Mean-field theory and entanglement in a compass model in a field on an open chain of three sites

Each site has a spin ½ with Pauli matrices X, Y, Z, and a string is a product of these. Is the lowest energy of a product of single-site states also a lower bound on the lowest eigenvalue E₀?
  (a) H = −X₁X₂ − Z₂Z₃ − Z₁ − Z₂ − 2Z₃
  (b) H = −X₁X₂ − Z₂Z₃ − Y₁ − Y₂ − Y₃
  (c) H = −3Z₁Z₂ − 3X₂X₃ − 2X₁ − X₂ − 2X₃

Bounds are rounded outwards (lower ones down, upper ones up). Percentages come from the rounded numbers as printed.

(a) Such a product, with Bloch vectors (xᵢ, yᵢ, zᵢ), has the energy E = −x₁x₂ − z₂z₃ − z₁ − z₂ − 2z₃. Each vector has length at most 1, so with one Lagrange multiplier for each site,
  L = (x₁² + z₁²) + 2(x₂² + z₂²) + 3z₃² ≤ 6,
and completing the squares gives
  2E + L + 4 = (x₁ − x₂)² + x₂² + (z₁ − 1)² + (1/2)(2z₂ − z₃ − 1)² + (5/2)(z₃ − 1)².
So every product of single-site states, and every mixture of them, has E ≥ −(6 + 4)/2 = −5.

Now allow entanglement, and take the state (unnormalized, with Z = 1 on ↑):
  6|↑↑↑⟩ + |↓↓↑⟩ on sites 1, 2 and 3, with ⟨Z₁⟩ = ⟨Z₂⟩ = ⟨Z₂Z₃⟩ = 35/37, ⟨Z₃⟩ = 1, ⟨X₁X₂⟩ = 12/37
This gives ⟨H⟩ = −12/37 − 35/37 − 35/37 − 35/37 − 2 = −191/37 ≤ −5.1621. That is 3.2% deeper than the bound on products. So mean-field theory gives no lower bound, and every ground state is entangled.

On any set of mutually anticommuting strings P, Σ⟨P⟩² ≤ 1, because the operator Σ⟨P⟩P has the mean Σ⟨P⟩² and squares to that same number. These inequalities can be added with weights. The weighted sets
  1 × {X₁X₂, Z₁}
  1 × {X₁X₂, Z₂}
  2 × {Z₃}
  1 × {X₁X₂, Z₂Z₃}
add up to 3⟨X₁X₂⟩² + ⟨Z₂Z₃⟩² + ⟨Z₁⟩² + ⟨Z₂⟩² + 2⟨Z₃⟩² ≤ 5. By Cauchy–Schwarz, with each squared coupling divided by its coefficient in that sum,
  ⟨H⟩² ≤ 5·(1/3 + 1 + 1 + 1 + 4/2) = 80/3,
so all states have ⟨H⟩ ≥ −4√15/3 ≥ −5.1640.

Hence −5.1640 ≤ E₀ ≤ −5.1621, a gap of 0.037% of the trial energy's depth below the spectrum's mean (at 0). Numerically (uncertified) E₀ ≈ −5.16228, so the lower bound has 91% of the slack.

(b) Here E = −x₁x₂ − z₂z₃ − y₁ − y₂ − y₃. With
  L = (x₁² + y₁²) + (x₂² + y₂² + z₂²) + (y₃² + z₃²) ≤ 3,
we have
  2E + L + 3 = (x₁ − x₂)² + (y₁ − 1)² + (y₂ − 1)² + (y₃ − 1)² + (z₂ − z₃)².
So every product of single-site states has E ≥ −(3 + 3)/2 = −3.

Now allow entanglement, and take the state:
  −2i|↑↑↑⟩ + |↑↑↓⟩ + 2|↑↓↑⟩ + 3i|↑↓↓⟩ + 3|↓↑↑⟩ + 2i|↓↑↓⟩ + i|↓↓↑⟩ − 2|↓↓↓⟩ on sites 1, 2 and 3, with ⟨Y₁⟩ = ⟨Y₃⟩ = 8/9, ⟨Y₂⟩ = 7/9, ⟨X₁X₂⟩ = ⟨Z₂Z₃⟩ = 4/9
This gives ⟨H⟩ = −4/9 − 4/9 − 8/9 − 7/9 − 8/9 = −31/9 ≤ −3.4444. That is 15% deeper than the bound on products, so the ground state is entangled.

The weighted sets
  1 × {X₁X₂, Y₁}
  1 × {X₁X₂, Z₂Z₃, Y₂}
  1 × {Z₂Z₃, Y₃}
add up to 2⟨X₁X₂⟩² + 2⟨Z₂Z₃⟩² + ⟨Y₁⟩² + ⟨Y₂⟩² + ⟨Y₃⟩² ≤ 3. By Cauchy–Schwarz,
  ⟨H⟩² ≤ 3·(1/2 + 1/2 + 1 + 1 + 1) = 12,
so all states have ⟨H⟩ ≥ −2√3 ≥ −3.4642.

Hence −3.4642 ≤ E₀ ≤ −3.4444, a gap of 0.57% of the trial energy's depth below the spectrum's mean (at 0). Numerically E₀ ≈ −3.4495, so the lower bound has 74% of the slack.

(c) Here E = −3z₁z₂ − 3x₂x₃ − 2x₁ − x₂ − 2x₃. With
  L = 3(x₁² + z₁²) + 5(x₂² + z₂²) + 5x₃² ≤ 13,
we have
  2E + L + 175/48 = 3(z₁ − z₂)² + 2z₂² + (1/3)(3x₁ − 2)² + (1/5)(5x₂ − 3x₃ − 1)² + (1/80)(16x₃ − 13)².
So every product of single-site states has E ≥ −(13 + 175/48)/2 = −799/96 ≥ −8.3230.

Now allow entanglement, and take these blocks side by side:
  5|↑↑⟩ + 3|↑↓⟩ + 3|↓↑⟩ + 5|↓↓⟩ on sites 1 and 2, with ⟨X₁⟩ = ⟨X₂⟩ = 15/17, ⟨Z₁Z₂⟩ = 8/17
  |↑⟩ + |↓⟩ on site 3, with ⟨X₃⟩ = 1
A term's mean is the product of its parts' means in the blocks. This gives ⟨H⟩ = −3·(8/17) − 3·(15/17) − 2·(15/17) − 15/17 − 2 = −148/17 ≤ −8.7058. That is 4.6% deeper than the bound on products, so the ground state is entangled.

The weighted sets
  2 × {Z₁Z₂, X₁}
  1 × {Z₁Z₂, X₂}
  2 × {X₃}
  3 × {Z₁Z₂, X₂X₃}
add up to 6⟨Z₁Z₂⟩² + 3⟨X₂X₃⟩² + 2⟨X₁⟩² + ⟨X₂⟩² + 2⟨X₃⟩² ≤ 8. By Cauchy–Schwarz,
  ⟨H⟩² ≤ 8·(9/6 + 9/3 + 4/2 + 1 + 4/2) = 76,
so all states have ⟨H⟩ ≥ −2√19 ≥ −8.7178.

Hence −8.7178 ≤ E₀ ≤ −8.7058, a gap of 0.14% of the trial energy's depth below the spectrum's mean (at 0). Numerically E₀ ≈ −8.7082, so the lower bound has 80% of the slack.